Moment hierarchy for the spin-1/2 XXZ model on a modulated ruby lattice, J = (1, 0.2, 0.4), Δ = 2

Spins 1/2 with Pauli matrices X, Y, Z sit on an infinite ruby lattice with a periodic pattern of couplings. Its 2D cell has six sites (A1 to A3, B1 to B3), and B2(0,−1) is B2 shifted by (0,−1) cells. Each cell's twelve bonds form three symmetry classes:
class 1, J₁ = 1: A1–A2, A1–A3, A2–A3 (making triangles)
class 2, J₂ = 0.2: B1–B2, B1–B3, B2–B3 (making triangles)
class 3, J₃ = 0.4: A1–B1, A1–B2(0,−1), A2–B2(−1,0), A2–B3, A3–B1(−1,0), A3–B3(0,−1) (making hexagons)
H = Σ J (XᵢXⱼ + YᵢYⱼ + Δ ZᵢZⱼ) counts each bond once, with Δ = 2. Bound the ground-state energy per site, e.

Bounds and proved ranges are rounded outwards (lower ends down, upper ends up). Gaps and percentages come from the printed numbers.

Let t₁, t₂, t₃ be the means of ⟨XX + YY⟩ over each class and z₁, z₂, z₃ those of ⟨ZZ⟩ over each class. Then e = 0.5 t₁ + 0.1 t₂ + 0.4 t₃ + z₁ + 0.2 z₂ + 0.8 z₃. Averaged over spin rotations about z, a bond has ⟨XX⟩ = ⟨YY⟩ = t/2. One bond splits into blocks with ZZ = −1 and 1, with levels −4, 0, 2 in class 1; −0.8, 0, 0.4 in class 2; −1.6, 0, 0.8 in class 3. Term by term, e ≥ −(1/2) × 4 − (1/2) × 0.8 − 1.6 = −4.0000.

Any state bounds e from above. These repeat a unit along the given cell vectors, perhaps with commuting or disjoint gates on top, so that interval arithmetic can evaluate them on the infinite lattice.
optimized unit | repeated by | e ≤
twelve unentangled spins | (1,0) (1,−2) | −1.2 + 10⁻⁶
twelve spins with 24 commuting gates exp(−iθSᶻSᶻ), one a bond, in local axes | (1,0) (1,−2) | −1.4439
one 12-site cluster | (1,0) (1,−2) | −1.4392
one 16-site and one 8-site cluster joined by three 4-site and four 3-site gates | (2,0) (0,2) | −1.4715

The matrix ⟨P†Q⟩ over any list of operators is positive semidefinite in every state. A ground state averaged over symmetries keeps its energy, so entries can be equated under translations and 6 point operations, and many vanish or coincide by spin symmetries and time reversal. Optimizing over the remaining entries, or moments, is a semidefinite program, whose dual certificate is verified in interval arithmetic. Lists are centred on A1 and B1, with 1 included, and reach is the sum of an operator's sites' distances from the centre, in bonds. For example, with A1, A2, B1, A3 as sites 0 to 3, the matrix's real part includes
P \ Q | X₀ | X₁ | X₂ | iZ₀Y₂ | iZ₀Y₃
X₀ | 1 | (1/2)t₁ | (1/2)t₃ | (1/2)t₃ | (1/2)t₁
X₁ | (1/2)t₁ | 1 | ⟨X₁X₂⟩ | 0 | 0
X₂ | (1/2)t₃ | ⟨X₁X₂⟩ | 1 | −z₃ | 0
iZ₀Y₂ | (1/2)t₃ | 0 | −z₃ | 1 | ⟨Y₂Y₃⟩
iZ₀Y₃ | (1/2)t₁ | 0 | 0 | ⟨Y₂Y₃⟩ | 1

rung | operators added (how many at each centre) | moments | e ≥ | relative gap to −1.4715 | seconds
1 | X, Y, Z to reach 1 (15+15); H's own bond strings to reach 1 (12+12) | 16 | −1.8104 | 23% | <0.1
2 | X, Y, Z to reach 2 (39+39); H's own bond strings to reach 4 (54+54) | 293 | −1.7342 | 18% | <0.1
3 | other Pauli strings on bonds to reach 2 (30+30) | 305 | −1.6712 | 14% | <0.1
4 | products of spins two steps apart to reach 3 (171+171) | 1261 | −1.6217 | 10% | 0.8
5 | three-spin products to reach 2 (162+162) | 1261 | −1.6004 | 8.8% | 1
6 | other Pauli strings on bonds to reach 3 (90+90); three-spin products to reach 4 (594+594) | 4452 | −1.5623 | 6.2% | 19
Three-spin products live on connected triples.

Starting from rung 5's −1.6004, each group of operators is either dropped or extended by one shell, and the extensions' gains were used to choose rung 6:
operators | e ≥ if dropped | next reach (how many) | moments | e ≥ if extended
X, Y, Z | −1.6018 | 3 (75+75) | 1835 | −1.5898
H's own bond strings | −1.6051 | 5 (102+102) | 2081 | −1.5828
other Pauli strings on bonds | −1.6013 | 3 (90+90) | 1784 | −1.5849
products of spins two steps apart | −1.6177 | not run | – | –
three-spin products | −1.6217 | 3 (432+432) | 1676 | −1.5637
Dropping three-spin products costs most, 0.0213 or 17% of that rung's gap. Of the extensions that were run, that of three-spin products gains most, 0.0367 or 28% of that rung's gap. Adding other Pauli strings on bonds gained 0.063 at first, but only 0.0009 of that is lost by dropping them now.

Rung 6 raises the −4.0000 found by hand to −1.5623, with a separate certificate that isn't printed. So −1.5623 ≤ e ≤ −1.4715, which is 0.2715 to 0.3623 below the unentangled state's −1.2. Diagonalizing 12 sites with periods (1,0) (1,−2) gives an uncertified −1.4855. Minimizing and maximizing a mean under rung 5 and e ≤ −1.4715 bounds it too.
symmetry-averaged mean | rung 6, uncertified | best trial state | proved range
t₁ | −0.504 | −0.467 | −0.665 to −0.103
t₂ | −0.363 | −0.159 | −0.664 to 0.531
t₃ | −0.813 | −0.554 | not run
z₁ | −0.322 | −0.320 | not run
z₂ | −0.311 | −0.281 | not run
z₃ | −0.705 | −0.781 | −0.934 to −0.381
XX on A1–B3 (2 steps) | 0.102 | not run | −0.086 to 0.300
XX on A1–B2 (2 steps) | 0.072 | not run | −0.220 to 0.273
XX on A1–B3(−1,0) (3 steps) | −0.157 | not run | −0.848 to 0.816
XX on A1–B3(1,−1) (3 steps) | −0.176 | not run | not run
XX on A1–B1(1,−1) (4 steps) | 0.086 | not run | not run

At other values of Δ, rung 5 and a state with commuting gates, its repeating unit and angles chosen afresh for each row, give these bounds, beside some of the rung's uncertified means:
Δ | e ≥ | e ≤ | relative gap | z₁ | z₂ | z₃ | XX on A1–B3
0.5 | −0.9862 | −0.8639 | 14% | −0.25 | −0.23 | −0.43 | 0.20
1 | −1.1626 | −0.9808 | 19% | −0.29 | −0.28 | −0.54 | 0.17
1.5 | −1.3708 | −1.1947 | 15% | −0.31 | −0.31 | −0.64 | 0.14
2.5 | −1.8447 | −1.7104 | 7.9% | −0.32 | −0.32 | −0.76 | 0.10
3 | −2.1001 | −1.9847 | 5.8% | −0.33 | −0.33 | −0.81 | 0.08
4 | −2.6346 | −2.5478 | 3.4% | −0.33 | −0.33 | −0.87 | 0.06